Ground-state phase diagram of the Blume–Capel model on the bcc lattice

The infinite bcc lattice consists of the integer points (x, y, z) with all three coordinates even or all odd, with metric R² = x² + y² + z². Each site has a spin S = 0 or ±1, and H = Σ J SᵢSⱼ + Σ D Sᵢ², counting each pair once, with couplings labelled by symmetry class.

class | R² | example | pairs per site
1 | 3 | (0,0,0) to (1,1,1) | 4
2 | 4 | (0,0,0) to (2,0,0) | 3

Bound the ground-state energy per site, E₀, for all real J₁, J₂ and D.

With spatial averages Q = ⟨S²⟩ and C = ⟨SᵢSⱼ⟩, the energy per site is E = DQ + 4J₁C₁ + 3J₂C₂. An inequality that holds in every state of a small cluster can be averaged over all the cluster's symmetry images. That makes it a linear constraint on these moments in any configuration, periodic or not. Below, a, b, c, … are the values on a cluster's sites, in order, and brackets give the classes of their pairs.

On the pair a (0,0,0), b (2,0,0) [in class 2], the integer N = a−b has ⟨N⟩ = 0 and ⟨N²⟩ = 2Q − 2C₂, so N(N−1) ≥ 0 gives L₁ = Q − C₂ ≥ 0.
On the tetrahedron a (0,0,0), b (2,0,0), c (1,−1,1), d (1,1,1) [ac, ad, bc, bd in class 1; ab, cd in 2], N = c+d−a−b has ⟨N⟩ = 0 and ⟨N²⟩ = 4Q − 8C₁ + 4C₂, so N(N−1) ≥ 0 gives L₂ = Q − 2C₁ + C₂ ≥ 0.
On the tetrahedron a (0,0,0), b (2,0,0), c (1,−1,1), d (1,1,1), add these lines, whose means follow the arrows:
  a² + b² + c² + d² → 4Q
  2(ac + ad + bc + bd) → 8C₁
  2(ab + cd) → 4C₂
Over 3⁴ states the least sum is 0, so L₃ = Q + 2C₁ + C₂ ≥ 0.

These, with the obvious 1 − Q ≥ 0, enclose a polytope with 4 vertices. As E is linear, its least value at a vertex bounds E₀ from below.

vertex | k with Lₖ = 0 | Q | C₁ | C₂ | E
I | 1, 2 | 1 | 1 | 1 | 4J₁ + 3J₂ + D
II | 1, 2, 3 | 0 | 0 | 0 | 0
III | 1, 3 | 1 | −1 | 1 | 3J₂ + D − 4J₁
IV | 2, 3 | 1 | 0 | −1 | D − 3J₂

Periodic structures realize these:
I: S = −1 everywhere.
II: S = 0 everywhere.
III: S = −1 where x ≡ 0 mod 2; otherwise S = +1 (2-site cell).
IV: S = −1 where x + y + z ≡ 0, 1 mod 4; otherwise S = +1 (4-site cell).

As all 4 are realized, the bound is always exact. A realized vertex is a ground state wherever no adjacent vertex (in brackets) is lower:
I: 4J₁ + 3J₂ + D ≤ 0 (II), J₁ ≤ 0 (III), 2J₁ + 3J₂ ≤ 0 (IV).
II: 4J₁ + 3J₂ + D ≥ 0 (I), 3J₂ + D ≥ 4J₁ (III), D ≥ 3J₂ (IV).
III: J₁ ≥ 0 (I), 4J₁ ≥ 3J₂ + D (II), 2J₁ ≥ 3J₂ (IV).
IV: 2J₁ + 3J₂ ≥ 0 (I), 3J₂ ≥ D (II), 3J₂ ≥ 2J₁ (III).

The last table starts from the box in which each moment has its own range, and admits the Lₖ by cluster size. It counts the region's vertices and those that a structure realizes. The searches whose results were kept took 0.07 s, with candidate clusters and inequalities already listed.

inequalities | vertices | realized | relative volume
none | 8 | 2 | 6.00
up to 2 sites | 8 | 2 | 4.50
up to 4 sites | 4 | 4 | 1.00